Ground state of 9 particles with the Yukawa repulsion exp(−2r)/r on a hemisphere

9 identical classical particles lie on the part z ≥ 0 of the sphere ρ² + z² = 1 (ρ is the distance from the z axis). Each of the 36 pairs adds v = exp(−2r)/r, with r the straight-line distance. Enclose the lowest energy E₀ over all configurations.

Bounds, including the cost of any other n, are rounded outwards (lower ones down, upper ones up). Gaps come from the printed bounds.

The tangent in r² at r = 1.5 gives v ≥ 0.099574 − 0.029504r² (rounded outwards). All points lie in a ball of squared radius 1, so Σ_pairs r² ≤ 81, and E₀ ≥ 1.19. A regular 9-gon at ρ = 1 has the distances 0.684, 1.286, 1.732, 1.97. Unrounded, they give v = 0.372, 0.0595, 0.0181, 0.00988, so E₀ ≤ 4.14.

The best of 600 numerical descents (point group C3v), with its particles grouped by place on the meridian, and with distances and energies from the unrounded positions:
particles | ρ | z | azimuths φ (°) | nearest r | Σv within
3 | 0.588 | 0.809 | 89 209 329 | 0.997 | 0.38497
6 | 1 | 0 | 0 58 120 178 240 298 | 0.968 | 0.95261
Pairs between rows add 1.18243. The total, verified and rounded up, gives E₀ ≤ 2.5201.

Let K(x, x′) = Σ_m K_m(s, s′) cos m(φ − φ′), s being the place on the meridian. If each K_m is a positive semidefinite form in a few functions of s, then Σ_ij K, with i = j included, is a sum of squares. Subtracting it and sharing the one-body terms among the pairs gives E₀ ≥ 36 min [v − 2K(x, x′) + W(x) + W(x′)] with W = −K(x, x)/8. With functions adapted to the trial configuration above, a semidefinite program picks K at sampled positions, and the minimum is then bounded rigorously on small cells that cover all positions. Its dual, the relaxed optimum, is a pair distribution that no configuration need have. The table gives its (uncertified) particle count and mean z in zones cut midway between the rows above. Gaps are relative to 9a|v′(a)| = 3.94, with a = 0.968 the median nearest distance.
functions for m = 0, 1, … | relaxed optimum | lower bound | gap | seconds
3 1 1 | 1.5 at 0.95, 7.5 at 0.01 | 1.777 | 19% | 6.7
4 2 1 1 | 2.2 at 0.84, 6.8 at ≈0 | 2.210 | 7.9% | 6.7
5 3 3 2 1 1 | 2.98 at 0.81, 6.02 at ≈0 | 2.5099 | 0.26% | 5.5
6 5 4 4 3 2 2 1 1 | 3 at 0.81, 6 at ≈0 | 2.5178 | 0.058% | 6.5
8 7 6 6 5 5 4 3 3 2 1 1 | 3 at 0.81, 6 at ≈0 | 2.5186 | 0.038% | 7.1

A harmonic costs nothing on a thin ring where its own sum vanishes. On the trial's largest row, the unrounded angles give Σ_ij cos m(φ − φ′) = 0, 0, 0.11, 0, 0, 35.55, 0, 0, 1, 0, 0 for m = 1 to 11. Of the best kernel's gap of 0.0015 (with shares from unrounded values), 36% is the trial's Σ_ij K, led by m = 9 (20%) and m = 3 (16%). Passing from sampled positions to whole cells loses 29%, and the rest is pairs above the minimum.

The number n of particles with z > cos(11π/32) ≈ 0.471 is 3 in the trial and 3 in the best kernel's relaxed optimum. Once n is fixed, pairs with two, one or no particles there can have separate minima. For n = 3 a new kernel gives 3 × 0.0672168 + 18 × 0.071578 + 15 × 0.0685817 ≥ 2.5187. One more kernel is made for n = 0 to 2 together and one for n = 4 to 9 together (31 s in all), and each n takes the best bound from any kernel, the earlier ones included:
n | E, at least
0 | 2.7198
1 | 2.7096
2 | 2.6151
3 | 2.5187
4 | 2.6660
5 | 2.8079
6 to 9 | 2.9172
Every ground state thus has n = 3, and any other n costs at least 0.095 more. In all, 2.5187 ≤ E₀ ≤ 2.5201, a gap of 0.036% against the tangent's 34%.